A Delsarte–Yudin test of a Reed–Solomon code of length 3 and dimension 2 over GF(9) as a ground state of 1/(r² + 1)² on S²³

N = 81 classical particles lie on the unit sphere in ℝ²⁴, and r is the chord between two. The energy E sums 1/(r² + 1)² over all 3240 pairs, and E₀ is its minimum. The candidate is the values of all polynomials of degree below 2 over GF(9) at 3 fixed points, with each symbol replaced by a vertex of a regular simplex in ℝ⁸ centred at 0 and the whole vector normalized.

Bounds are rounded outwards (lower ones down, upper ones up). Unlike other decimals, differences from a bound (also as percentages) use its printed value.

Words that differ in w places have the inner product 1 − (3/8)w. Any 2 symbols determine a word, so inclusion–exclusion counts its partners as 24 at w = 2, 56 at w = 3.

With t = x·y = 1 − r²/2, a pair has f(t) = 1/(3 − 2t)². The zonal polynomials of S²³ are P₁ = t, P₂ = (24t² − 1)/23, P₃ = (26t³ − 3t)/23, P₄ = (728t⁴ − 156t² + 3)/575, … Decimals are calculated from unrounded values, and then rounded.
t | partners n | f | P₂ | P₃ | P₄
−1/8 | 56 | 16/169 | −5/184 | 83/5888 | 379/294400
1/4 | 24 | 4/25 | 1/46 | −11/736 | −5/736
So E/N = ½ Σ n f = 19312/4225. The candidate's structure factors S_k = 1 + Σ n P_k are S₁ = 0, S₂ = 0, S₃ = 1053/736, S₄ = 33453/36800, so it's a 2-design. Any configuration's S_k are sums of squares, and for h = Σ c_k P_k,
2E/N = 81c₀ − h(1) + Σ n (f − h) + Σ_(k≥1) c_k S_k.
A bound needs h ≤ f and c₁, c₂, … ≥ 0.

Interpolating f at its own −1/8, −1/8, 1/4, 1/4 gives Newton coefficients 16/169, 256/2197, 8448/54925, 47104/274625, and h = 32236/274625 + 0.166726 P₁ + (8096/54925) P₂ + 0.15173 P₃. It proves E₀/N ≥ 4.4623, and misses the candidate by (c₃S₃)/2 ≈ 0.109.

In an ideal 3-design, the 80 partners would have Σt = −1, Σt² = 19/8, Σt³ = −1. Gauss quadrature puts them at the roots of 448t² + 184t − 11, that is at −0.4637, 0.053, with weights 10.14, 69.86. Let h touch f nearby. The divided differences of f at −1/2, −1/2, 0, 0 are
order 0: 1/16, 1/16, 1/9, 1/9
order 1: 1/16, 7/72, 4/27
order 2: 5/72, 11/108
order 3: 7/108
Newton's products expand as
t + 1/2 = 1/2 + P₁
(t + 1/2)² = 7/24 + P₁ + (23/24) P₂
(t + 1/2)²t = 1/24 + (19/52) P₁ + (23/24) P₂ + (23/26) P₃
So h = 605/5184 + (437/2808) P₁ + (667/5184) P₂ + (161/2808) P₃. The slack f − h = (1/216)(t + 1/2)²t²(27 − 14t)/(3/2 − t)² is nonnegative on [−1, 1). Hence E₀/N ≥ (81c₀ − h(1))/2 = (81 × 605/5184 − 11/24)/2, and
4.4973 ≤ E₀/N ≤ 4.5709.

These bounds differ by 0.0736, which is 51% of the 0.144 saved over random positions. Of the slack, 4.2% comes from t = −1/8, 40.0% from t = 1/4 and 55.8% from S₃. The candidate is not a ground state: numerical descent reaches a verified E/N ≤ 4.5058, which is below the candidate's E/N by 0.0651, or 88% of the gap. So 4.4973 ≤ E₀/N ≤ 4.5058.

Lower degrees give 4.37 (degree 1, contacts at −0.013) and 4.46 (degree 2, contacts at −1, 0.017).